Sturmian bounds for H₅⁴⁺ as a piece of the triangular lattice

Nuclei 1–5, each of charge 1, are fixed in the xy plane at (0,0), (1,1), (3,1), (5,1) and (6,0), with x in units of 1.5 and y in units of 1.5√3. An electron in ℝ³, at distances r₁, …, r₅ from them, has H = −½Δ − 1/r₁ − … − 1/r₅ in atomic units. We enclose its ground energy E.

Bounds are rounded outwards (lower ones down, upper ones up), and the ratios Mv/v up for E's lower bound and down for its upper one. Gaps and percentages of −E come from the printed bounds.

The point group C₂v makes the sites within {1,5} and {2,4} equivalent. The table gives the distances Rᵢⱼ, the potential of the other charges Zⱼ, and ⟨H⟩ (rounded up) in each nucleus's own 1s orbital. Distances, overlaps and matrices are shown rounded, but used unrounded.
site | to 1 | to 2 | to 3 | to 4 | to 5 | Σ Zⱼ/Rᵢⱼ | 1s energy
1 | 0 | 3 | 5.20 | 7.94 | 9 | 0.763 | −1.25
2 | 3 | 0 | 3 | 6 | 7.94 | 0.959 | −1.45
3 | 5.20 | 3 | 0 | 3 | 5.20 | 1.05 | −1.54
Site 3 gives E ≤ −1.54, and merging all 5 units of charge gives E ≥ −12.5.

In the inner product of −½Δ + k²/2, k/rᵢ = Σₙ Pᵢₙ/n, where Pᵢₙ projects on the n² Sturmians of shell n about site i (hydrogen orbitals, all with exponent k). So H ≥ −k²/2 exactly when K = Σ ZᵢPᵢₙ/n is at most k (Birman–Schwinger). Past shell N, replacing 1/n by 1/(N+1) raises K and gives a lower bound on E, while replacing it by 0 gives an upper bound. As Σₙ Pᵢₙ = 1, either leaves a finite matrix.

For N = 1, K ≤ 2.5 + ½Σ ZᵢPᵢ₁, and that sum's nonzero eigenvalues are those of Mᵢⱼ = S(Rᵢⱼ)Zⱼ, with the overlap S(R) = (1+kR)e^(−kR). For a positive v, the top one lies between the least and greatest (Mv)ᵢ/vᵢ (Collatz–Wielandt). At k = 3.05, S(3) = 0.0011 and the rest are under 0.0005. With v = 1 the greatest ratio is 1.003. So K ≤ 2.5 + 1.003/2 ≤ 3.05, and E ≥ −4.65125.
For the upper bound, K ≥ Σ ZᵢPᵢ₁. At k = 1.2, S(3) = 0.126, S(5.20) = 0.014, S(6) = 0.0061, S(7.94) = 0.00077 and the rest are under 0.0005. Here are M, with its columns summed over equivalent sites, and a v:
M | 1,5 | 2,4 | 3 | v | Mv/v
1 | 1.000 | 0.126 | 0.014 | 2 | 1.211
2 | 0.126 | 1.006 | 0.126 | 3 | 1.216
3 | 0.028 | 0.251 | 1 | 3 | 1.270
So K reaches 1.211 ≥ 1.2, and E ≤ −0.72.

More shells, with k tuned, give these bounds in interval arithmetic. Only functions invariant under C₂v are needed, as the ground state is positive.
N | functions | tail 5/(N+1) | lower | upper | gap/(−E) | time
1 | 3 | 5/2 | −4.51 | −0.74 | 236% | 20 ms
2 | 11 | 5/3 | −2.75 | −0.91 | 115% | 20 ms
3 | 27 | 5/4 | −2.09 | −1.12 | 61% | 10 ms
4 | 53 | 1 | −1.82 | −1.29 | 33% | 20 ms
6 | 146 | 5/7 | −1.67 | −1.49 | 11% | 40 ms
8 | 310 | 5/9 | −1.626 | −1.568 | 3.6% | 80 ms
12 | 931 | 5/13 | −1.611 | −1.594 | 1.1% | 0.7 s
15 | 1732 | 5/16 | −1.6079 | −1.5991 | 0.55% | 2.8 s
From N = 8 to 15 the gap falls like N^−3.0. The upper bound passes site 3's −1.54 by N = 8. An uncertified Ritz calculation in 251 Gaussians gives −1.6046.

A cut only misprices the weight beyond it. Here, uncertified, are the N = 15 trial state's weights ⟨Pᵢₙ⟩ in percent, the Gaussians' ⟨1/rᵢ⟩ = −∂E/∂Zᵢ, and the same derivative of the N = 2 lower bound.
site | n=1 | 2 | 3 | 4 | 5 | 6 | 7 | 8 | n>8 | ⟨1/rᵢ⟩ | at N=2
1 | 0.8 | 2.0 | 6.3 | 13.3 | 17.7 | 18.4 | 15.9 | 9.2 | 16.4 | 0.214 | 0.884
2 | 13.6 | 12.5 | 17.6 | 22.2 | 15.5 | 6.9 | 3.7 | 2.5 | 5.5 | 0.427 | 1.15
3 | 49.8 | 22.5 | 12.5 | 8.2 | 4.1 | 0.5 | 0.9 | 0.3 | 1.2 | 0.791 | 1.29
So ⟨−½Δ⟩ ≈ −1.605 + 2×0.214 + 2×0.427 + 0.791 ≈ 0.47. Cutting only some sites from 8 shells to 2 drops the lower bound from −1.626 to −2.129 for {1,5} (31% of −E), −1.901 for {2,4} (17%) and −1.689 for {3} (3.9%).

Changing the charge of {1,5}, at N = 8:
charge | E
0.25 | [−1.307, −1.280]
0.5 | [−1.411, −1.375]
0.75 | [−1.517, −1.471]
1 | [−1.626, −1.568]
1.25 | [−1.765, −1.667]
1.5 | [−2.19, −1.78]
E is concave in it, with slope −2⟨1/r₁⟩. So the chords from 1 to 0.25 and 1.25 prove 0.17 ≤ ⟨1/r₁⟩ ≤ 0.394.